Intermediate Hamiltonians for a harmonic trap with a soft Coulomb centre

In the continuum in three dimensions, H = −½∇² + V(r) (ħ = 1, unit mass), with V(r) = r²/2 − 20/√(1 + r²). Bound the lowest level E with ℓ = 0 and with ℓ = 1, by splitting off a solvable harmonic Hamiltonian H₀ and projecting the rest on N functions. Errors, in brackets, are relative to the kinetic energy.

Bounds are rounded outwards (lower ones down, upper ones up). Errors come from the printed numbers.

Write H = H₀ + W with W > 0. By Cauchy–Schwarz, W ≥ Σ|i⟩(B⁻¹)ᵢⱼ⟨j| for any N functions, where Bᵢⱼ = ⟨i|1/W|j⟩. Bazley takes H₀'s lowest eigenstates, so the levels are bounded below by those of an N×N matrix, but capped at the first level of H₀ that is left out. Ritz's upper bound uses ⟨i|W|j⟩ in place of B⁻¹. Integrals and eigenvalues are enclosed in interval arithmetic, and errors are measured from the middle of a validated node count's interval. The tables give that matrix's lowest eigenvalue, the cap, and the resulting bounds.

For ℓ = 0, −14.2366 < E < −14.2365, with a kinetic energy near 2.42, and the next level is between −8.826 and −8.825, with a kinetic energy near 3.91. The base potential 0.5r² − 20.25 leaves W = 20.25 − 20/√(1 + r²). H₀'s levels begin −75/4, −67/4 and −59/4, and its first two reduced radial functions are r e^(−r²/2) and (1 − 2r²/3)r e^(−r²/2). In the first, ⟨1/W⟩ ≈ 0.216493, whose inverse 4.61909 replaces ⟨W⟩ ≈ 6.63159. For N = 2, with normalized functions, B ≈ [[0.2164927, 0.1073243], [0.1073243, 0.1969577]] and B⁻¹ ≈ [[6.32869, −3.44857], [−3.44857, 6.95639]].
N | matrix's lowest | cap | lower | Ritz | lower, next level
1 | −14.131 | −67/4 | −16.75 (104%) | −12.11 (88%) | −16.75 (203%)
2 | −14.798 | −59/4 | −14.80 (23%) | −13.33 (37%) | −14.75 (152%)
3 | −14.791 | −51/4 | −14.80 (23%) | −13.81 (18%) | −12.75 (100%)
4 | −14.644 | −43/4 | −14.65 (17%) | −14.03 (8.5%) | −10.75 (49%)
6 | −14.398 | −6.75 | −14.40 (6.8%) | −14.187 (2.0%) | −9.19 (9.3%)
The cap sets the lower bound on E at N = 1.

Lowering the base to 0.5r² − 23 makes W more nearly constant, but lowers the caps. In its lowest state, ⟨1/W⟩ ≈ 0.1197486, whose inverse 8.35083 replaces ⟨W⟩ ≈ 9.38159. For N = 2, with normalized functions, B ≈ [[0.1197486, 0.03419095], [0.03419095, 0.1029978]] and B⁻¹ ≈ [[9.22521, −3.06238], [−3.06238, 10.7255]].
N | matrix's lowest | cap | lower | Ritz | lower, next level
1 | −13.149 | −19.5 | −19.50 (217%) | −12.11 (88%) | −19.5 (273%)
2 | −14.052 | −17.5 | −17.50 (135%) | −13.33 (37%) | −17.50 (222%)
3 | −14.2802 | −15.5 | −15.50 (52%) | −13.81 (18%) | −15.50 (171%)
4 | −14.3193 | −13.5 | −14.320 (3.4%) | −14.03 (8.5%) | −13.50 (120%)
6 | −14.2856 | −9.5 | −14.286 (2.0%) | −14.187 (2.0%) | −9.50 (17%)
The cap sets the lower bound on E at N = 1, 2 and 3.
The lowered base gives the better lower bound on E at N = 4 and 6.

For ℓ = 1, −11.0525 < E < −11.0524, with a kinetic energy near 3.48, and the next level is between −6.608 and −6.607, with a kinetic energy near 4.43. With the base 0.5r² − 20.25, H₀'s levels begin −71/4, −63/4 and −55/4, and its first two reduced radial functions are r²e^(−r²/2) and (1 − 2r²/5)r²e^(−r²/2). In the first, ⟨1/W⟩ ≈ 0.1288628, whose inverse 7.76019 replaces ⟨W⟩ ≈ 8.78484. For N = 2, with normalized functions, B ≈ [[0.1288628, 0.04006603], [0.04006603, 0.1255885]] and B⁻¹ ≈ [[8.61470, −2.74831], [−2.74831, 8.83930]].
N | matrix's lowest | cap | lower | Ritz | lower, next level
1 | −9.990 | −63/4 | −15.75 (135%) | −8.96 (60%) | −15.75 (206%)
2 | −10.9879 | −55/4 | −13.75 (78%) | −10.08 (28%) | −13.75 (161%)
3 | −11.264 | −47/4 | −11.75 (20%) | −10.57 (14%) | −11.75 (116%)
4 | −11.293 | −9.75 | −11.30 (7.1%) | −10.81 (7.0%) | −9.75 (71%)
6 | −11.184 | −5.75 | −11.19 (4.0%) | −10.990 (1.8%) | −6.83 (5.0%)
The cap sets the lower bound on E at N = 1, 2 and 3.

Lowering the base to 0.5r² − 23 makes W more nearly constant, but lowers the caps. In its lowest state, ⟨1/W⟩ ≈ 0.0918318, whose inverse 10.8895 replaces ⟨W⟩ ≈ 11.5348. For N = 2, with normalized functions, B ≈ [[0.0918318, 0.0194222], [0.0194222, 0.0866664]] and B⁻¹ ≈ [[11.4313, −2.56179], [−2.56179, 12.1126]].
N | matrix's lowest | cap | lower | Ritz | lower, next level
1 | −9.611 | −18.5 | −18.50 (214%) | −8.96 (60%) | −18.5 (268%)
2 | −10.619 | −16.5 | −16.50 (157%) | −10.08 (28%) | −16.50 (223%)
3 | −10.9647 | −14.5 | −14.50 (99%) | −10.57 (14%) | −14.50 (178%)
4 | −11.0747 | −12.5 | −12.50 (42%) | −10.81 (7.0%) | −12.50 (133%)
6 | −11.0929 | −8.5 | −11.093 (1.2%) | −10.990 (1.8%) | −8.50 (43%)
The cap sets the lower bound on E at N = 1, 2, 3 and 4.
The lowered base gives the better lower bound on E at N = 6.